Certifying the spin gap of m-terphenyl in the Hubbard model

The molecule is C₁₈H₁₄, with the SMILES c1ccc(-c2cccc(-c3ccccc3)c2)cc1. Its 18 carbons, numbered in that order, have one π orbital each, and the 20 bonds are 1–2–…–15, 17–18, 1–18, 4–17, 5–16, 9–16 and 10–15. The Hamiltonian is H = −t Σ hᵢⱼ + U Σ nᵢ↑nᵢ↓, where hᵢⱼ = Σσ (c†ᵢσ cⱼσ + h.c.) hops along a bond. Here t = 1 and U = 3, so energies are in units of t.

For 18 π electrons in this finite lattice model, E(M) is the lowest energy with Sᶻ = M, that is, with total spin at least M. Is the ground state a singlet, and by what margin?

Bounds are rounded outwards (lower ones down, upper ones up). Gaps and percentages come from the rounded numbers.

The Hückel levels are ±2.3583, ±2.1358, ±1.8478, ±1.4142, ±1.1994, ±1 (twice), ±0.7654 and ±0.6622, so 18 free electrons close a shell below a gap of 1.3244. Atoms 1, 3, 5, 7, 9, 11, 13, 15 and 17 form one sublattice, against nine in the other, so Lieb's theorem gives S = 0, but not the size of the gap.

Free electrons have −24.77 at M = 0 and −23.44 at M = 1. With the interaction, matrix-product states of bond dimension 200 give E(0) ≤ −13.946 and E(1) ≤ −13.154.

The trial states suggest Δ = E(1) − E(0) ≈ 0.792, but a positive lower bound on Δ needs a lower bound on E(1) above −13.946. We minimize ⟨H⟩ over moments for which ⟨A†B⟩ is a positive semidefinite matrix, and verify the dual solution in interval arithmetic. The sector enters as ⟨A†Z⟩ = 0 for Z = Σnᵢ − 18 and, for M = 1, the total Sᶻ − 1. Moments are averaged over particle–hole conjugation and the eight permutations of the atoms that preserve H. Rung 0 draws A and B from 1, cᵢσ, nᵢ, nᵢ↑nᵢ↓, cᵢ↑cᵢ↓ and the spins Sᵢ, and each later rung adds a family, all together with adjoints, spin-rotated images and i ↔ j.

rung | added | moments | seconds | E(0) ≥ | E(1) ≥ | Δ ≥ | Δ ≤
0 | – | 242 and 424 | 0.4 | −24.766 | −23.442 | −9.496 | 11.612
1 | nᵢ↓cᵢ↑ on the 18 atoms | 312 and 572 | 0.5 | −15.140 | −14.717 | −0.771 | 1.986
2 | Sᶻᵢcⱼ↑ + S⁻ᵢcⱼ↓ on the 20 bonds | 585 and 1153 | 2.1 | −14.509 | −13.941 | 0.005 | 1.355
3 | Sᶻᵢcₖ↑ + S⁻ᵢcₖ↓ on the 26 pairs i, k two bonds apart | 1217 and 2471 | 13 | −14.315 | −13.765 | 0.181 | 1.161
4 | c†ⱼ↓cᵢ↑cᵢ↓ on the 20 bonds | 1861 and 3816 | 32 | −14.304 | −13.746 | 0.200 | 1.150

Rung 2 is the first to prove Δ > 0, and the last bracket is 120% as wide as the expected gap. So the ground state is a singlet, and these bounds put every other spin at least 0.200 higher. The differences of each rung's two lower bounds, 0.423, 0.568, 0.550 and 0.558 from rung 1 on, are only estimates. At rung 2, a rotation-invariant mixture with only ⟨S²⟩ ≥ 2 has 585 moments and gives E(1) ≥ −14.509, a loss of 0.568.

Some uncertified moments at rung 4, beside the symmetry-averaged trial states', are:

moment | M = 0, optimum | M = 0, trial | M = 1, optimum | M = 1, trial
⟨Sᶻ₁⟩ | 0.000 | 0.000 | 0.081 | 0.083
⟨Sᶻ₂⟩ | 0.000 | 0.000 | 0.018 | −0.005
⟨Sᶻ₃⟩ | 0.000 | 0.000 | 0.065 | 0.065
⟨Sᶻ₄⟩ | 0.000 | 0.000 | 0.044 | 0.032
⟨Sᶻ₅⟩ | 0.000 | 0.000 | 0.037 | 0.060
⟨Sᶻ₆⟩ | 0.000 | 0.000 | 0.114 | 0.153
⟨Sᶻ₇⟩ | 0.000 | 0.000 | 0.014 | 0.005
⟨Sᶻ₁₆⟩ | 0.000 | 0.000 | 0.104 | 0.099
⟨h₁₂⟩ | 1.151 | 1.165 | 1.080 | 1.086
⟨h₂₃⟩ | 1.187 | 1.186 | 1.170 | 1.196
⟨h₃₄⟩ | 1.091 | 1.113 | 0.980 | 0.965
⟨h₄₅⟩ | 0.717 | 0.659 | 0.850 | 0.864
⟨h₅₆⟩ | 1.078 | 1.105 | 0.937 | 0.836
⟨h₅,₁₆⟩ | 1.108 | 1.125 | 1.011 | 0.988
⟨h₆₇⟩ | 1.171 | 1.178 | 1.116 | 1.095

For other values of U the first rungs give these lower bounds on Δ.

U | E(0) ≤ | E(1) ≤ | difference | rung 1 | rung 2 | rung 3
1 | −20.556 | −19.355 | 1.201 | 0.685 | 0.953 | 0.988
2 | −16.941 | −15.929 | 1.012 | −0.101 | 0.485 | 0.566
4 | −11.571 | −10.973 | 0.598 | −1.256 | −0.382 | −0.103
8 | −6.478 | −6.230 | 0.248 | −1.656 | −0.779 | −0.348
16 | −3.355 | −3.238 | 0.117 | −1.098 | −0.526 | −0.183